Weighted cluster bounds for the t–J model on the triangular lattice at n = 5/6

Spin-½ electrons move on an infinite two-dimensional lattice, and the operators c are projected so that no site is doubly occupied. The bond vectors, in the lattice basis, are (1,0), (0,1), (1,1). Each site has six bonds.

  H = Σ_bonds [−t T_ij + J(S_i·S_j − (1/4) n_i n_j)],

with T_ij = Σ_σ (c†_iσ c_jσ + h.c.), n_i = n_i↑ + n_i↓ and S_i the spin at i. Here t = −1 and J = 1.5. There are n = 5/6 electrons per site, and e is the ground-state energy per site. How well do clusters of 2 to 10 sites bound e from below?

Bounds are rounded outwards (lower ones down, upper ones up), and a tiny safety margin can shift even round values. Unless stated otherwise, gaps and percentages come from the printed numbers.

Single bonds. First write H as a sum of two-site operators h.
  3 per cell: h = T_12 + 1.5 S_1·S_2 − 0.375 n_1 n_2. With N = 0 to 2 electrons the lowest levels are 0, −1 and −1.5.
A bond holds N = 5/3 on average, and the cheapest mixture has N = 1 and 2, with weights 1/3 and 2/3, so e ≥ 3 × [1/3 × (−1) + 2/3 × (−1.5)] = −4.0000.

Upper bounds come from trial states. Uncorrelated sites, filled at random, have energy −0.78125. A Fermi sea with one fixed spin direction on each site in a tripled cell (a net spin of 0.08 per site, densities that differ by up to 0.25 on equivalent sites) gives e ≤ −1.4893. Separate strips holding 5/6 of the bonds, in matrix-product states of bond dimension 120, give e ≤ −1.7532. A gap is the distance from a lower bound to −1.7532, relative to the energy −0.78125 + 1.7532 ≈ 0.9720 gained over the uncorrelated sites.

Anderson's clusters. Averaging a ground state over the lattice's symmetries keeps its energy and gives equivalent terms equal means. So if a cluster operator h has the same total coefficient, for each type of term, as one cell of H − μ Σ n_i, then e − (5/6)μ = ⟨h⟩, which is at least the lowest level λ of h over all sectors of particle number and Sᶻ. Each bound has its own best μ, and a cluster's means refer to a mixture of the lowest states of h with the right density. The table gives the lower bound on e when each total is shared equally, and when the shares are optimized. Sites are named by position, so 10 is the site at (1,0).
row | sites | shape | bonds | largest sector | equal weights | optimized | gap | seconds
(a) | 00 01 11 | triangle | 3 | 6 | −2.3751 | −2.3751 | 64% | <0.1
(b) | 00 01 10 11 | two triangles | 5 | 12 | −2.5125 | −2.2620 | 52% | <0.1
(c) | 00 01 02 11 12 | three triangles | 7 | 30 | −2.4383 | −2.2015 | 46% | <0.1
(d) | 00 01 02 11 12 22 | four triangles | 9 | 90 | −2.2446 | −2.1582 | 42% | <0.1
(e) | 00 01 10 11 12 21 | four triangles | 9 | 90 | −2.3194 | −2.1334 | 39% | 0.2
(f) | 00 01 10 11 12 21 22 | six triangles | 12 | 210 | −2.2322 | −2.0416 | 30% | 0.2
(g) | 00 01 02 10 11 12 21 22 | seven triangles | 14 | 560 | −2.2167 | −2.0294 | 28% | 0.8
(h) | 00 01 02 10 11 12 21 22 23 | eight triangles | 16 | 1680 | −2.2106 | −2.0187 | 27% | 2
(i) | 00 01 02 10 11 12 13 21 22 23 | ten triangles | 19 | 4200 | −2.1830 | −1.9923 | 25% | 3
With equal weights (b) and (c) each lose to some smaller cluster. Optimized, (d) with 6 sites beats every equal-weight row.

Number the sites as listed, from 1. Row (b) has bonds 12 13 14 24 34. Its optimized weights, at μ = 0.07, round to
  h = 2.2(T_12 + T_13 + T_24 + T_34)/4 + 0.8 T_14 + 3(S_1·S_2 + S_1·S_3 + S_2·S_4 + S_3·S_4)/4 + 1.5 S_1·S_4 − 0.93(n_1 n_2 + n_1 n_3 + n_2 n_4 + n_3 n_4)/4 − 0.195 n_1 n_4 − 0.02(n_1 + n_4)/2 − 0.05(n_2 + n_3)/2.
With 0, 1, 2, … electrons the lowest levels are about 0.00, −0.81, −2.13, −2.321, −2.320. The proved minimum gives e ≥ −2.3215 + 0.07 × 5/6 ≥ −2.2632. A separate certificate, not shown, has less rounded coefficients, and its own minimum over all particle numbers gives −2.2620.

Row (d) has bonds 12 14 23 24 25 35 45 46 56. Its optimized weights, at μ = −0.55, round to
  h = 1.59(T_12 + T_14 + T_23 + T_35 + T_46 + T_56)/6 + 1.41(T_24 + T_25 + T_45)/3 + 2.16(S_1·S_2 + S_1·S_4 + S_2·S_3 + S_3·S_5 + S_4·S_6 + S_5·S_6)/6 + 2.34(S_2·S_4 + S_2·S_5 + S_4·S_5)/3 − 1.02(n_1 n_2 + n_1 n_4 + n_2 n_3 + n_3 n_5 + n_4 n_6 + n_5 n_6)/6 − 0.105(n_2 n_4 + n_2 n_5 + n_4 n_5)/3 + 0.54(n_1 + n_3 + n_6)/3 + 0.01(n_2 + n_4 + n_5)/3.
The levels are about 0.00, −0.56, −1.32, −1.55, −1.701, −1.701, −1.700. The proved minimum gives e ≥ −1.7012 − 0.55 × 5/6 ≥ −2.1596. A separate certificate with less rounded coefficients gives −2.1582.

Row (e) has bonds 12 13 14 24 25 34 36 45 46. Its optimized weights, at μ = −0.3, round to
  h = 0.58(T_12 + T_13)/2 + 0.5 T_14 + 0.79(T_24 + T_34)/2 + 0.41(T_25 + T_36)/2 + 0.72(T_45 + T_46)/2 + 0.53(S_1·S_2 + S_1·S_3)/2 + 0.87 S_1·S_4 + 1.61(S_2·S_4 + S_3·S_4)/2 + 0.53(S_2·S_5 + S_3·S_6)/2 + 0.96(S_4·S_5 + S_4·S_6)/2 − 0.335(n_1 n_2 + n_1 n_3)/2 − 0.14 n_1 n_4 − 0.15(n_2 n_4 + n_3 n_4)/2 − 0.27(n_2 n_5 + n_3 n_6)/2 − 0.23(n_4 n_5 + n_4 n_6)/2 + 0.08 n_1 + 0.18(n_2 + n_3)/2 − 0.03 n_4 + 0.07(n_5 + n_6)/2.
The levels are about 0.00, −0.73, −1.45, −1.74, −1.878, −1.887, −1.879. The proved minimum gives e ≥ −1.8866 − 0.3 × 5/6 = −2.1366. A separate certificate with less rounded coefficients gives −2.1334.

Row (f) has bonds 12 13 14 24 25 34 36 45 46 47 57 67. In its certificate, at μ = −0.56, h is the sum over rows of the coefficient times the average of the operators.
operators | equal share | mean at equal shares (uncertified) | optimized coefficient, rounded
T_ij, total 3:
  T_12, T_13, T_25, T_36, T_57, T_67 | 1/2 | −0.34 | 1.04
  T_14, T_24, T_34, T_45, T_46, T_47 | 1/2 | −0.07 | 1.96
S_i·S_j, total 4.5:
  S_1·S_2, S_1·S_3, S_2·S_5, S_3·S_6, S_5·S_7, S_6·S_7 | 1/2 | −0.24 | 1.02
  S_1·S_4, S_2·S_4, S_3·S_4, S_4·S_5, S_4·S_6, S_4·S_7 | 1/2 | −0.13 | 3.48
n_i n_j, total −1.125:
  n_1 n_2, n_1 n_3, n_2 n_5, n_3 n_6, n_5 n_7, n_6 n_7 | 1/2 | 0.63 | 0.595
  n_1 n_4, n_2 n_4, n_3 n_4, n_4 n_5, n_4 n_6, n_4 n_7 | 1/2 | 0.78 | −1.72
n_i, total 0.56:
  n_1, n_2, n_3, n_5, n_6, n_7 | 6/7 | 0.81 | −0.57
  n_4 | 1/7 | 0.97 | 1.13
The levels are about 0.00, −0.44, −0.81, −1.18, −1.541, −1.576, −1.576, −1.52. The proved minimum gives e ≥ −1.5761 − 0.56 × 5/6 ≥ −2.0428. A separate certificate with less rounded coefficients gives −2.0416. Equal weights let ⟨T_14⟩ exceed ⟨T_12⟩ by 0.27, and the optimum brings both to about −0.21.

Reweighting (f) gains 0.1906, or 40% of its gap at equal weights. By the unrounded bounds of separate runs, reweighting only S_i·S_j gives 48% of that gain, only T_ij gives 1%, only n_i gives 1% and only n_i n_j gives 1%. Reweighting all but S_i·S_j gives 7%, all but T_ij gives 83%, all but n_i gives 98% and all but n_i n_j gives 98%.

The gap 0.2884 of (f) splits among the terms of H by the difference of their uncertified means:
term | coefficient per site | mean in the bound | in the best trial state | part of the gap
T_ij | 3 | −0.2140 | −0.1500 | 0.192
S_i·S_j | 4.5 | −0.1435 | −0.1193 | 0.109
n_i n_j | −1.125 | 0.6702 | 0.6814 | −0.013

Result: −1.9923 ≤ e ≤ −1.7532, a gap of 25%. The lower bound comes from row (i), by a separate certificate that is not shown. The best mean-field energy found, −1.4893, is too high by 0.2639 to 0.5030.